Bounds on the spin states of a square of two-orbital ions with five electrons

The cluster has eight orbitals and five electrons, with model parameters in eV:
- ions A, C and D: orbitals a and b at ε = 0, with a raised by 0.3; U = 2.5, J = 0.5
- ion B: orbitals a and b at ε = 0, with a raised by 0.3; U = 2.5, J = 0.5
Each atom has Σ εᵢnᵢ + U Σ nᵢ↑nᵢ↓, plus Kanamori's (U − 5J/2)nᵢnⱼ − 2J Sᵢ·Sⱼ + J(c†ᵢ↑c†ᵢ↓cⱼ↓cⱼ↑ + h.c.) for each pair of its orbitals. The hopping −t Σσ (c†ᵢσ cⱼσ + h.c.) has t = 1.4 for A(a)–B(a), B(a)–C(a), C(a)–D(a) and A(a)–D(a).

E(S) is this finite model's lowest energy with total spin S, measured from 1.3 eV, the rounded minimum without hopping. Which spin is lowest, and how much of the Hilbert space does a proof need?

Bounds are rounded outwards (lower ones down, upper ones up, after a tiny safety margin that can shift even round values). Unless stated otherwise, differences and percentages come from the printed numbers.

Write n(s) for an atom with n electrons and spin s. The atomic multiplets used below are
- A, C and D: 0(0) at 0; 1(1/2) at 0 and 0.3; 2(1) at 1.3; 2(0) at 2.217, 2.3 and 3.383; 3(1/2) at 5.6
- B: 1(1/2) at 0 and 0.3; 2(1) at 1.3; 2(0) at 2.3

Sort the states of spin S into classes by the multiplet on each atom, merging classes that differ by a symmetry of the bond pattern. If a state's parts have lengths xₖ, then ⟨H⟩ ≥ Σ fₖxₖ² − 2Σ τₖₗxₖxₗ, where fₖ is class k's atomic energy and τₖₗ, for l < k, is the norm of the hopping between two classes. So this comparison matrix's lowest eigenvalue bounds E(S) from below. H also conserves the parity of the electron count in each of {A(a), B(a), C(a), D(a)}, A(b), B(b), C(b) and D(b), so each parity sector can have its own matrix, and E(S) is at least the least of their bounds. Numerically a lowest state lies in (even, odd, even, odd, odd) for S = 1/2 and 3/2 and (odd, odd, odd, odd, odd) for S = 5/2. There the matrix has 15 classes for S = 1/2, 13 classes for S = 3/2 and one class for S = 5/2. Hopping within a class lowers f by the amount shown.

class | A B C D | f | τ to earlier rows, S = 1/2 | τ to earlier rows, S = 3/2 | τ to earlier rows, S = 5/2 | x² at the bound, S = 1/2 | true weight
1 | 2(1) 1(1/2) 1(1/2) 1(1/2) | 0 | no such state | no such state | 2.80 within | – | –
2 | 2(1) 1(1/2) 1(1/2) 1(1/2) | 1.3 + 0.3 − 1.3 = 0.3 | – | – | no such state | 0.158 | 0.161
3 | 2(1) 1(1/2) 1(1/2) 1(1/2) | 1.3 + 0.3 − 1.3 = 0.3 | 1.71 to 2 | 1.98 to 2 | no such state | 0.244 | 0.313
4 | 2(0) 1(1/2) 1(1/2) 1(1/2) | 0.917 | 1.19 to 3 | 1.19 to 3 | no such state | 0.015 | 0.026
5 | 2(0) 1(1/2) 1(1/2) 1(1/2) | 2.3 + 0.3 − 1.3 = 1.3 | 1.71 to 3 | 1.71 to 3 | no such state | 0.060 | 0.025
6 | 2(0) 1(1/2) 1(1/2) 1(1/2) | 2.3 + 0.3 − 1.3 = 1.3 | 1.71 to 2, 0.690 to 4, 0.990 to 5 | 1.40 to 2, 0.690 to 4, 0.990 to 5 | no such state | 0.089 | 0.053
7 | 2(1) 1(1/2) 2(1) 0(0) | 1.3 | 1.98 to 3 | 1.98 to 3 | no such state | 0.068 | 0.115
8 | 2(1) 2(1) 1(1/2) 0(0) | 1.3 | 1.98 to 2, 1.71 to 7 | 1.98 to 2, 1.85 to 7 | no such state | 0.107 | 0.121
9 | 2(0) 1(1/2) 1(1/2) 1(1/2) | 2.083 | 2.11 to 3, 1.22 to 6 | 2.11 to 3, 1.22 to 6 | no such state | 0.034 | 0.055
10 | 2(1) 1(1/2) 2(0) 0(0) | 2.3 | 1.40 to 3, 1.40 to 6, 1.21 to 8 | 1.40 to 3, 1.40 to 6, 1.21 to 8 | no such state | 0.060 | <10⁻⁵
11 | 2(1) 2(0) 0(0) 1(1/2) | 2.3 | 1.71 to 2, 0.700 to 10 | 1.71 to 2, 1.40 to 10 | no such state | 0.034 | 0.021
12 | 2(1) 2(0) 1(1/2) 0(0) | 2.3 | 1.71 to 5, 1.40 to 7, 0.700 to 10 | 1.98 to 5, 1.57 to 7, 0.700 to 10 | no such state | 0.029 | 0.022
13 | 2(0) 1(1/2) 2(0) 0(0) | 3.3 | 1.98 to 6, 1.71 to 11 | no such state | no such state | 0.014 | 0.011
14 | 2(0) 2(0) 1(1/2) 0(0) | 3.3 | 1.71 to 5, 1.21 to 10, 0.990 to 13 | no such state | no such state | 0.019 | 0.004
15 | 3(1/2) 1(1/2) 0(0) 1(1/2) | 4.3 | 2.32 to 8, 1.21 to 11, 1.21 to 12, 1.21 to 14 | 1.98 to 8, 1.40 to 11, 1.40 to 12 | no such state | 0.019 | 0.018
16 | 3(1/2) 1(1/2) 1(1/2) 0(0) | 4.3 | 1.71 to 3, 0.990 to 6, 1.71 to 8, 0.990 to 11, 0.990 to 12, 0.990 to 14 | 1.71 to 3, 0.990 to 6, 1.40 to 8, 0.990 to 11, 0.990 to 12 | no such state | 0.050 | 0.055

With their entries unrounded, the matrices' lowest eigenvalues are at least −5.532, −5.403 and −2.801. Next, keep all states below a cut in f. Alone they give an upper bound. Keeping their coupling to the rest, whose own block is replaced by floors from its comparison matrix, gives a lower bound. For S = 1/2 the cuts keep 104, 432 and 912 of 1008 states. The last row is a verified diagonalization, and the others took 5.0 s in all.

method | E(1/2) | E(3/2) | E(5/2)
classes by charge alone | ≥ −8.132 | ≥ −7.645 | ≥ −5.487
classes by multiplet | ≥ −6.291 | ≥ −5.673 | ≥ −3.222
classes by multiplet and parity | ≥ −6.291 | ≥ −5.673 | ≥ −3.222
cut at 1 eV | [−6.291, −2.099] | [−5.600, −2.424] | [−2.806, −2.799]
cut at 3 eV | [−5.185, −3.521] | [−4.142, −3.555] | [−2.801, −2.799]
cut at 6 eV | [−4.163, −4.162] | [−4.142, −4.141] | [−2.801, −2.799]
all states | [−4.1625, −4.1624] | [−4.1418, −4.1417] | [−2.8001, −2.7999]

For S = 1/2 the multiplet bound in the sector shown misses the last row's upper end by 1.3696 eV, or 33% of |E(1/2)|, which measures the gain from hopping. Making the true state's couplings between classes all negative accounts for 3% of the unrounded slack; that part is interference around loops of classes. The ground state is a doublet, and the quartet is 20.6 to 20.8 meV higher. Given its upper bound, the rows down to the cut at 3 eV already exclude the other spins shown.

With every hopping scaled, the bound by multiplet and parity and a numerical eigenvector give these brackets.

factor | E(1/2) | E(3/2) | E(5/2) | width/|E(1/2)|
0.25 | [−0.757, −0.589] | [−0.778, −0.644] | [−0.70001, −0.69999] | 29%
0.5 | [−2.206, −1.594] | [−2.187, −1.578] | [−1.40001, −1.39999] | 38%
1.5 | [−10.550, −6.858] | [−9.467, −6.840] | [−5.182, −4.199] | 54%
2 | [−14.860, −9.600] | [−13.303, −9.585] | [−7.152, −5.599] | 55%